Frustrating spins 1/2 on a triangular prism

All 6 sites have spin s = 1/2. H = Σ J Sᵢ·Sⱼ over 9 bonds:
J = 3 on 1–2, 1–3, 4–6, 5–6
J = 1 on 1–4, 3–6
J = x on 2–3, 2–5, 4–5
As x rises from 0, bound the first point x* at which the ground state's total spin changes.

Bounds are rounded outwards (lower ones down, upper ones up), and the intercepts and slopes of the states' lines are rounded up. Percentages come from the printed bounds.

Write H = A + xB. For x ≤ 0, Lieb–Mattis applies to the sublattices {1,6} and {2,3,4,5}, of spins 2×1/2 = 1 and 4×1/2 = 2, so S = 1. Let E be the lowest energy with S = 1, and F that of the other 3 sectors. Certified diagonalization (<0.1 s) gives, at x = 0:
S | multiplets | energy ≥ | slope ⟨B⟩ ≤
0 | 5 | −5.722 | 0.081
1 | 9 | −6.221 | 0.643
2 | 5 | −1.803 | 0.736
3 | 1 | 3.499 | 0.751

Split B into solvable pieces, with S(…) summing spins:
  0.5 S₂·S(3,5) ≥ −0.5×(1/2)×(1 + 1) = −0.5; likewise S₅·S(2,4)
  0.5 S₂·S₃ ≥ −0.5×(1/2)×(1/2 + 1) = −0.375; likewise S₄·S₅
Pairs in several pieces get their full J: 2×0.5 = 1 on 2–3, 2–5 (and pairs equivalent by symmetry). So B ≥ −2×0.5 − 2×0.375 = −1.75. By Weyl, F ≥ −5.722 − 1.75x while E's state at x = 0 gives E ≤ −6.22 + 0.643x, so x* ≥ 0.498/2.393 ≥ 0.208.

E and F are concave, so they lie above their chords and below their states' lines ⟨A⟩ + x⟨B⟩. The spin holds while one of E's lines is under F's chords, and has changed once one of F's lines is under E's chords. A coarse scan first finds the spin changed at x = 1, so start there.
x = 1: E ≥ −5.606 with line −6.182 + 0.577x, and F ≥ −5.806 (S = 0) with line −5.516 − 0.288x.
  −6.182 + 0.577x minus F's chord is −0.46 at 0 and 0.201 at 1, so x* ≥ 1×0.46/0.661 ≥ 0.695.
  −5.516 − 0.288x minus E's chord is 0.705 at 0 and −0.198 at 1, so x* ≤ 1×0.705/0.903 ≤ 0.781.
x = 0.75: E ≥ −5.754 with line −6.202 + 0.6x, and F ≥ −5.748 (S = 0) with line −5.616 − 0.174x.
  [0, 0.75] is safe: at worst, at 0.75, −5.752 < −5.748.
  −6.202 + 0.6x minus F's chord is −0.004 at 0.75 and 0.204 at 1, so x* ≥ 0.75 + 0.25×0.004/0.208 ≥ 0.7548.
  −5.616 − 0.174x minus E's chord is 0.0075 at 0.75 and −0.184 at 1, so x* ≤ 0.75 + 0.25×0.0075/0.1915 ≤ 0.7598.
x = 0.762: E ≥ −5.746 with line −6.2018 + 0.5984x, and F ≥ −5.7499 (S = 0) with line −5.6125 − 0.1801x.
  −6.2018 + 0.5984x minus F's chord is −0.005 at 0.75 and 0.0040808 at 0.762, so x* ≥ 0.75 + 0.012×0.005/0.0090808 ≥ 0.7566.
  −5.6125 − 0.1801x minus E's chord is 0.006425 at 0.75 and −0.0037362 at 0.762, so x* ≤ 0.75 + 0.012×0.006425/0.0101612 ≤ 0.7576.

So 0.7566 ≤ x* ≤ 0.7576. The width is 0.13% of the lower end, and Weyl's bound reached 27% of that end. To first order in x, S = 0 would cross at (−5.722 + 6.221)/(0.643 − 0.081) ≈ 0.888. Classical spins start to cant near 0.561. Further diagonalization finds a ground state with S = 0 at x = 0.76, 1, 1.5, 2, 3, 5 and 10.